Energy bounds for the spin-½ Heisenberg chain with bonds from the substitution A → AAB, B → BBA

An infinite chain has spins Sₙ of length ½ (ħ = 1). A bond of type A adds Sₙ·Sₙ₊₁ to H, and one of type B adds −0.5 Sₙ·Sₙ₊₁. The letters are those of the infinite word that A → AAB, B → BBA generates. Bound the ground-state energy per site, e.

Bounds are rounded outwards (lower ones down, upper ones up). Gaps come from the printed bounds.

The word begins AABAABBBAAABAABBBABBABBA. The letter counts transform by [[2, 1], [1, 2]], with leading eigenvalue 3, so A and B have frequencies 1/2 and 1/2. Counting longer words in the substituted ones gives theirs likewise. Share each term equally among the windows of three spins that hold it. H is the sum of the windows' operators, so e is at least the mean of their lowest levels.

bonds | frequency | operator | lowest level
AA | 1/4 | 0.5 S₁·S₂ + 0.5 S₂·S₃ | −0.5
AB | 1/4 | 0.5 S₁·S₂ − 0.25 S₂·S₃ | −(1 + 2√7)/16 ≈ −0.3932
BA | 1/4 | −0.25 S₁·S₂ + 0.5 S₂·S₃ | −(1 + 2√7)/16 ≈ −0.3932
BB | 1/4 | −0.25 S₁·S₂ − 0.25 S₂·S₃ | −0.125

So e ≥ −0.3529.

On four spins equal shares give −0.3442. Shares may depend on the word, if they still add up along the chain. These optimized and rounded ones do better:

bonds | frequency | operator | lowest level
AAA | 1/12 | 0.35 S₁·S₂ + 0.3 S₂·S₃ + 0.35 S₃·S₄ | −(5 + √37)/20 ≈ −0.5541
AAB | 1/6 | 0.35 S₁·S₂ + 0.6 S₂·S₃ − 0.25 S₃·S₄ | −0.5326
ABA | 1/12 | 0.05 S₁·S₂ + 0.05 S₃·S₄ | −0.075
ABB | 1/6 | 0.05 S₁·S₂ − 0.2 S₂·S₃ − 0.05 S₃·S₄ | −0.0881
BAA | 1/6 | −0.25 S₁·S₂ + 0.6 S₂·S₃ + 0.35 S₃·S₄ | −0.5326
BAB | 1/12 | −0.25 S₁·S₂ + 0.9 S₂·S₃ − 0.25 S₃·S₄ | −(2 + √151)/20 ≈ −0.7144
BBA | 1/6 | −0.05 S₁·S₂ − 0.2 S₂·S₃ + 0.05 S₃·S₄ | −0.0881
BBB | 1/12 | −0.05 S₁·S₂ − 0.4 S₂·S₃ − 0.05 S₃·S₄ | −0.125

So e ≥ −0.3293.

From above, cut the chain into blocks in symmetrized ground states, so that cut bonds average to zero. For example, open blocks have ground energies −0.750 for A, −0.125 for B, −1.616 for AAA, −1.094 for AAB, −1.521 for ABA, −0.908 for ABB, −0.866 for BAB and −0.375 for BBB. Optimized cuts give e ≤ −0.263 for blocks of up to 2 spins, −0.296 for 4, −0.303 for 6, −0.3059 for 8, −0.3079 for 10, −0.3086 for 12 and −0.3094 for 14. With up to six, the main blocks are AAA (26% of the spins), AABB (18%) and ABBAB (17%). After 6 substitutions A and B become blocks of 729 and 729 spins that tile the chain with the frequencies of A and B. On them, matrix-product states of bond dimension 16 have energies of at most −227.58 and −227.80, so the mean energy over the mean length gives e ≤ −0.3123.

In the optimized lower bounds below, each window may pass to the next any operator on their common spins, which can beat the shares printed above. A gap is the distance to −0.3123, as a fraction of |e| ≈ 0.3123.

spins | words | equal shares | gap | optimized | gap | time
3 | 4 | −0.3529 | 13% | −0.3529 | 13% | 0.07 s
4 | 8 | −0.3442 | 10% | −0.325 | 4.1% | 0.2 s
5 | 12 | −0.336 | 7.6% | −0.31861 | 2.0% | 0.5 s
6 | 16 | −0.332 | 6.3% | −0.3152 | 0.93% | 1 s
7 | 20 | −0.329 | 5.3% | −0.3144 | 0.67% | 2 s

Hence −0.3144 ≤ e ≤ −0.3123. The lower bound comes from the optimized windows of seven spins in this table, by a separate certificate that is not printed.